The transverse-field Ising model on an 8-site fragment of the face-centred cubic lattice, at Γ = 3

With Pauli matrices on 8 sites, H = C − Γ Σ Xᵢ and C = Σ J ZᵢZⱼ over 15 bonds:
J = 1 on 1–2, 1–3, 2–3, 2–4, 2–5, 2–7, 3–4, 3–6, 3–7, 4–6, 4–7, 4–8, 5–7, 5–8, 7–8
Bound the lowest energy E₀.

Bounds are rounded outwards (lower ones down, upper ones up), and the values g(b) are rounded down before they are summed. Errors come from the printed bounds.

C is least, −7, in 8 configurations, such as {3,4,5} down, which frustrates 1–2, 2–7, 3–4, 7–8. So −7 − 8×3 = −31 ≤ E₀ ≤ −24, the energy with every X = 1. Give each site half of its bonds' energy, of size at most ½Σ|J|. Xᵢ anticommutes with that, so E₀ ≥ −2×√(3² + 1²) − 2×√(3² + 1.5²) − 4×√(3² + 2.5²) ≥ −28.654. That ignores frustration. Sharing out only 0.75C, and bounding the rest by C's minimum, E₀ ≥ −0.25×7 − 2×√(3² + 0.75²) − 2×√(3² + 1.125²) − 4×√(3² + 1.875²) ≥ −28.494.

No off-diagonal element is positive, so E₀ ≥ min Hψ/ψ over configurations, for any ψ > 0 (Barta). Take ψ = r^(C/2) with r = 0.871. If flipping site i raises C by 2bᵢ, then Hψ/ψ = Σ g(bᵢ) with g(b) = −b/2 − 3×0.871ᵇ, which is at least −4.004 at b = 5, −3.483 at 3, −3.276 at 2, −3.113 at 1, −3 at 0, −2.945 at −1, −2.955 at −2, −3.041 at −3, −3.485 at −5. The worst configuration at each value of C:
C | configurations | down spins of the worst | Hψ/ψ
−7 | 8 | {3,4,5} | 3g(3) + g(2) + 3g(1) + g(0) ≥ −26.064
−5 | 20 | {1,4,5} | g(5) + g(3) + g(2) + 2g(1) + g(0) + 2g(−1) ≥ −25.879
−3 | 52 | {1,6,7} | g(5) + 2g(2) + g(1) + 4g(−1) ≥ −25.449
−1 | 74 | {4,5} | g(5) + g(3) + g(1) + g(0) + 2g(−1) + g(−2) + g(−3) ≥ −25.486
1 | 36 | {1,4} | g(5) + g(2) + g(0) + 3g(−1) + 2g(−3) ≥ −25.197
3 | 24 | {1…6} | g(3) + 2g(1) + g(−1) + 2g(−2) + 2g(−3) ≥ −24.646
5 | 28 | {3} | g(5) + 2g(0) + 5g(−3) ≥ −25.209
7 | 4 | {1,6} | 2g(2) + g(−1) + 4g(−3) + g(−5) ≥ −25.146
9 | 4 | {5} | g(3) + g(−1) + 2g(−2) + 2g(−3) + 2g(−5) ≥ −25.39
11 | 4 | {1} | g(2) + g(−2) + 4g(−3) + 2g(−5) ≥ −25.365
15 | 2 | {} | 2g(−2) + 2g(−3) + 4g(−5) ≥ −25.932
So Barta's bound is E₀ ≥ −26.064.

The eigenvector certifies −25.01387 ≤ E₀ ≤ −25.01386. It has mean X ≈ 0.96, and weight ≈ 0.090 on the 8 minima of C. Optimized Barta and Rayleigh bounds, with sizes counted after symmetry, and errors from that upper end relative to the 1.01386 that it gains below −24:
  log ψ ∝ C (1 parameter): −26.041 (101%) and −24.996 (1.8%)
  a weight per bond (9 parameters): −25.697 (67%) and −25.001 (1.3%)
  + ZᵢZⱼ at distance 2 (15 parameters): −25.132 (12%) and −25.01345 (0.040%)
  + all ZᵢZⱼ (16 parameters): −25.074 (5.9%) and −25.01373 (0.013%)
  + any function of each bᵢ (26 parameters): −25.028 (1.4%) and −25.01385 (<0.01%)
Minimizing ⟨H⟩ subject only to ⟨O†O⟩ ≥ 0 needs no enumeration. It gives −25.043 (2.9%; 53 moments) with O spanned by 1 and single Paulis, −25.043 (2.9%; 124 moments) with bond ZZ too and −25.01400 (0.014%; 719 moments, 0.4 s) with all bond strings.

The two simple lower bounds at other fields, each retuned, with wC shared out among the sites and the rest bounded by C's minimum:
Γ | w | anticommutation ≥ | r | Barta ≥ | E₀ ≤
0.25 | 0.05 | −8.80 | 0.56 | −7.89 | −7.42
1 | 0.25 | −14.17 | 0.738 | −11.97 | −10.59
10 | 1 | −81.56 | 0.9538 | −80.75 | −80.34